Delsarte–Yudin and Cohn–Woo three-point bounds for 22 particles on the sphere S¹¹ with the image-screened repulsion 1/r − 1/√(r² + 0.64)

N = 22 classical particles lie on the unit sphere in ℝ¹², and r is the chord between two. The energy E sums 1/r − 1/√(r² + 0.64) over all 231 pairs, and E₀ is its minimum.

Bounds are rounded outwards (lower ones down, upper ones up). The percentages that pairs and triples leave or close come from the printed bounds.

Write 1/r − 1/√(r² + 0.64) as f(t), with t = x·y = 1 − r²/2. The zonal polynomials of S¹¹ are P₁ = t, P₂ = (12t² − 1)/11, P₃ = (14t³ − 3t)/11, P₄ = (224t⁴ − 84t² + 3)/143, … By the addition theorem, each structure factor S_k = 1 + (1/11) Σ_pairs P_k(t) is a sum of squares. For h = Σ c_k P_k,
E = 242 c₀ − 11 h(1) + Σ_pairs (f − h) + 11 Σ_(k≥1) c_k S_k,
so E₀ ≥ 242 c₀ − 11 h(1) if h ≤ f and c₁, c₂, … ≥ 0.

Where should h touch f? The uniform moments are ⟨t^j⟩ = 0, 1/12, 0, … If S₁ to S_m vanished, a particle's 21 partners would have Σ t^j = 22⟨t^j⟩ − 1 = −1, 5/6, −1, … up to j = m. Rule m, the Gauss or Radau quadrature for these sums, puts w partners at each root t of a polynomial. As f's derivatives are nonnegative, its Hermite interpolant there is an h ≤ f. Each has c_k ≥ 0, and proves E₀ ≥ 11 Σ w f. The last column is the rule's own 1 + Σ w P_(m+1)(t), which no real configuration can make negative. All entries are calculated from the unrounded t and w.
m | polynomial | t (w) | f(t) | lower bound | S_(m+1)
1 | 21t + 1 | −1/21 (21) | 0.08620 | 19.912 | −0.86
2 | (t + 1)(120t + 1) | −1 (0.83), −0.008 (20.17) | 0.03576, 0.09065 | 20.4389 | 0.21
At m = 3, 54t² + 66t + 1 has a root outside (−1, 1). Rule 2 has S₄ = 2.3, S₅ = 0.15, S₆ = 1.7, S₇ = 0.18, S₈ = 1.9, and nothing negative up to k = 14, so by duality those degrees add nothing.

For an explicit h of degree 2, round the nodes to −1, 0, 0 (doubled where h is tangent). Calculated unrounded and shown to 6 decimals, f's divided differences are
order 0: 0.035762, 0.091649, 0.091649
order 1: 0.055888, 0.120426
order 2: 0.064538
h = 0.035762 + 0.055888(t + 1) + 0.064538(t + 1)t
= 0.091649 + 0.120426t + 0.064538t²
= 0.097027 + 0.120426 P₁ + 0.05916 P₂.
Here f − h = (t + 1)t² f⁽³⁾(ξ)/6 ≥ 0, h(1) = 0.276613 and E₀ ≥ 20.437.

Could real particles follow rule 2? Call its shells A, B. The polynomials ℓ_a = Σ ℓ_ak P_k that are 1 on shell a and 0 on the others are −0.0084 − 1.0084 P₁, 1.0084 + 1.0084 P₁. Sums of their products would be uniform averages, so a pair in shell c, at t, would carry 22 Σ ℓ_ak ℓ_bk P_k(t)/n_k − ℓ_a(1)δ_bc − ℓ_b(1)δ_ac triangles with the other sides a and b, where n_k = 1, 12 counts harmonics. The table uses the unrounded t and ℓ.
ab on c | Gram determinant | count
AA on A | −4 | 0.171
AB on A | −1.017 | −0.339
BB on A | −0.0003 | 20.507
AA on B | −1.017 | −0.014
AB on B | −0.0003 | 0.846
BB on B | 1 | 18.322
The count is negative for AB on A and AA on B. The count is positive, although a negative determinant forbids the triangle, for AA on A, BB on A and AB on B.

For three distinct particles x, y, z let u = x·y, v = x·z, p = y·z − uv and q = (1 − u²)(1 − v²). The zonal polynomials of the azimuths about x become Q₀ = 1, Q₁ = p, Q₂ = (11p² − q)/10, Q₃ = (13p³ − 3pq)/10, Q₄ = (65p⁴ − 26p²q + q²)/40, Q₅ = (17p⁵ − 10p³q + pq²)/8, … Averaged over triples, M_k[i, j] = 20⟨u^i v^j Q_k⟩ + ⟨u^(i+j) (1 − u²)^k⟩ is positive semidefinite, by the same addition theorem, and the Gram determinant requires q ≥ p². A semidefinite program adds this up to total degree D, and interval arithmetic verifies its bound.
D | moments | nearest shells t (w) with w > 0.06, uncertified | lower bound | seconds
4 | 10 | −1 (0.8), −0.09 (1), −0.004 (19.1) | 20.4478 | 0.1
6 | 22 | −0.97 (0.9), −0.05 (2.9), 0 (17.2) | 20.4592 | 0.3
8 | 40 | −1 (0.3), −0.97 (0.6), −0.42 (0.2), −0.004 (19.9) | 20.4720 | 0.8
10 | 66 | −1 (0.8), −0.26 (0.8), 0 (19.4) | 20.4736 | 2.1
12 | 101 | −1 (0.8), −0.26 (0.8), 0 (19.4) | no gain | 2.5
14 | 146 | −1 (0.8), −0.26 (0.8), 0 (19.4) | no gain | 7.2

The best of 1000 numerical descents has, numerically, 2 kinds of site (18 + 4). Its pairs lie at t = −1 (×9), −1/3 (×6), 0 (×216), where f = 0.03576, 0.06245, 0.09165. Its verified energy gives 20.4736 ≤ E₀ ≤ 20.4928. Random positions average 24.584, so the correlation energy (the amount that the upper bound saves) is 4.091. Pairs alone leave 1.3% of the correlation energy. Triples close 16.5% of that at D = 4, 37.7% at D = 6, 61.4% at D = 8, 64.4% at D = 10, 64.4% at D = 12 and 64.4% at D = 14, leaving 0.47%.

At D = 8 the gain over pairs (uncertified) falls to 15% without M₁ and 14% without M₂. It stays above 95% without any one of q ≥ p², M₀, M₃ and M₄. At D = 10, S₁ to S₄ are 0, 0.020, 0.24, 2.2 in the relaxed optimum (where 0 means under 10⁻⁴) and 0, 0.050, 0.21, 2.2 in the trial. On the trial, the certificate's slack comes from M₂ (99%) and smaller terms (1%). No pair's slack can exceed the gap, so interval bounds on it show that a ground state has every r ≥ 0.62.